Effective mass along ∇x from the ground state's density, in a square lattice with plane group p4mm

In the infinite continuum, H = −∇² + (∇²√ρ)/√ρ has ground state √ρ, where

ρ = 1 − 0.3 C₁ − 0.4 C₂ + 0.2 C₃
C₁ = cos x + cos y
C₂ = cos x cos y
C₃ = cos 3x cos y + cos x cos 3y

For small k along ∇x the lowest band is φ|k|². Bound φ = m/m*, which is also a mean-field condensate's superfluid fraction at this density.

Bounds are rounded outwards (lower ones down, upper ones up). Percentages come from the printed numbers.

For periodic u, the state √ρ exp(iκ(x + u)) has energy κ²J, where J = ⟨ρ|∇(x + u)|²⟩ is a mean over the cell. The best u is exact to order κ², so φ = min J. Subdividing the cell proves 0.15 ≤ ρ ≤ 1.61, so φ ≥ 0.15. By Cauchy–Schwarz, any conserved current also gives a lower bound. A uniform one gives φ ≥ 1/⟨1/ρ⟩ ≥ 0.69, and straight streamlines (Leggett) the mean of each line's harmonic mean, φ ≥ 0.85. At fixed x, ρ averages to 1 − 0.3 cos x, so the best u(x) gives the harmonic mean of that, φ ≤ 0.954.

Any u has a residual r = ∇·ρ∇(x + u), and correcting it would lower J by exactly ⟨r (−∇·ρ∇)⁻¹ r⟩. Replacing ρ there by its extremes puts the minimum between J − R/0.15 and J − R/1.61, where R = ⟨r (−∇²)⁻¹ r⟩. These 20 waves are needed, with −∇²f = tf:

wave | t | mean square
f₁ = sin x | 1 | 1/2
f₂ = sin x cos y | 2 | 1/4
f₃ = sin 3x cos y | 10 | 1/4
f₄ = sin x cos 3y | 10 | 1/4
f₅ = sin 2x | 4 | 1/2
f₆ = sin 2x cos y | 5 | 1/4
f₇ = sin x cos 2y | 5 | 1/4
f₈ = sin 2x cos 2y | 8 | 1/4
f₉ = sin 3x | 9 | 1/2
f₁₀ = sin 3x cos 2y | 13 | 1/4
f₁₁ = sin 2x cos 3y | 13 | 1/4
f₁₂ = sin 4x | 16 | 1/2
f₁₃ = sin 4x cos y | 17 | 1/4
f₁₄ = sin x cos 4y | 17 | 1/4
f₁₅ = sin 4x cos 2y | 20 | 1/4
f₁₆ = sin 2x cos 4y | 20 | 1/4
f₁₇ = sin 4x cos 4y | 32 | 1/4
f₁₈ = sin 6x | 36 | 1/2
f₁₉ = sin 6x cos 2y | 40 | 1/4
f₂₀ = sin 2x cos 6y | 40 | 1/4

∇x·∇C₁ = −f₁, ∇x·∇C₂ = −f₂ and ∇x·∇C₃ = −3 f₃ − f₄. So u = 0 has r = 0.3 f₁ + 0.4 f₂ − 0.6 f₃ − 0.2 f₄ and R = 0.3²×(1/2)/1 + 0.4²×(1/4)/2 + 0.6²×(1/4)/10 + 0.2²×(1/4)/10 ≈ 0.07500, giving 0.500 ≤ φ ≤ 0.954, which gains nothing from below. Next vary u in f₁, f₂, f₃ and f₄.

−∇·(C₁∇f₁) = f₂ + f₅
−∇·(C₂∇f₁) = f₆
−∇·(C₃∇f₁) = f₆ + f₁₁ + 2 f₁₃
−∇·(C₁∇f₂) = (1/2) f₁ + (3/2) f₆ + (3/2) f₇
−∇·(C₂∇f₂) = (1/2) f₅ + f₈
−∇·(C₃∇f₂) = (1/2) f₅ + f₁₂ + (3/2) f₁₅ + (3/2) f₁₆
−∇·(C₁∇f₃) = (7/2) f₆ + (9/2) f₉ + (11/2) f₁₀ + (13/2) f₁₃
−∇·(C₂∇f₃) = (3/2) f₅ + 2 f₈ + 3 f₁₂ + (7/2) f₁₅
−∇·(C₃∇f₃) = f₈ + (5/2) f₁₅ + (5/2) f₁₆ + 4 f₁₇ + (9/2) f₁₈ + 5 f₁₉
−∇·(C₁∇f₄) = (7/2) f₇ + (11/2) f₁₁ + (13/2) f₁₄
−∇·(C₂∇f₄) = 2 f₈ + (7/2) f₁₆
−∇·(C₃∇f₄) = (1/2) f₅ − f₈ + (5/2) f₁₅ − (5/2) f₁₆ + 4 f₁₇ + 5 f₂₀

With coefficients c₁, c₂, c₃ and c₄, J = 1 − 0.3 c₁ − 0.2 c₂ + 0.3 c₃ + 0.1 c₄ + 0.5 c₁² − 0.15 c₁c₂ + 0.5 c₂² + 2.5 c₃² + 2.5 c₄². Near its minimum, u = 0.34 f₁ + 0.25 f₂ − 0.06 f₃ − 0.02 f₄ has J ≈ 0.9143 and
r = −0.0025 f₁ + 0.002 f₂ + 0.093 f₅ + 0.1175 f₆ + 0.0915 f₇ + 0.044 f₈ − 0.081 f₉ − 0.099 f₁₀ − 0.101 f₁₁ − 0.122 f₁₂ − 0.253 f₁₃ − 0.039 f₁₄ − 0.119 f₁₅ − 0.083 f₁₆ + 0.064 f₁₇ + 0.054 f₁₈ + 0.06 f₁₉ + 0.02 f₂₀.
Then R ≈ 0.00479 (its largest parts being 23% from f₅, 20% from f₁₃ and 14% from f₆), so 0.882 ≤ φ ≤ 0.912. The best u has the symmetry of ∇x·∇ρ, and all such waves up to a cutoff give:

symmetrized waves in u | J ≤ | φ ≥ | φ ≤ | width/(1 − φ) | time
9 with t ≤ 10 | 0.911 | 0.898 | 0.910 | 13% | 1 ms
20 with t ≤ 25 | 0.9075 | 0.9026 | 0.9070 | 4.7% | 0.9 ms
44 with t ≤ 53 | 0.90643 | 0.90595 | 0.90639 | 0.47% | 5 ms
100 with t ≤ 125 | 0.906284 | 0.906265 | 0.906282 | 0.018% | 2 ms
221 with t ≤ 281 | 0.90627825 | 0.90627811 | 0.90627824 | 0.00014% | 8 ms

So 1.10341389 ≤ m*/m ≤ 1.10341406. Second order in ρ − 1 gives 1 − 0.07500, which is provably too high, by about 20% of 1 − φ.

Changing the modulation gives:

ρ | second order | certified φ
1 − 0.15 C₁ − 0.2 C₂ + 0.1 C₃ | 0.9813 | [0.9797, 0.9798]
1 + 0.15 C₁ + 0.2 C₂ − 0.1 C₃ | 0.9813 | [0.9821, 0.9822]
1 − 0.4 C₂ + 0.2 C₃ | 0.9700 | [0.9692, 0.9693]
1 − 0.3 C₁ + 0.2 C₃ | 0.9450 | [0.9405, 0.9406]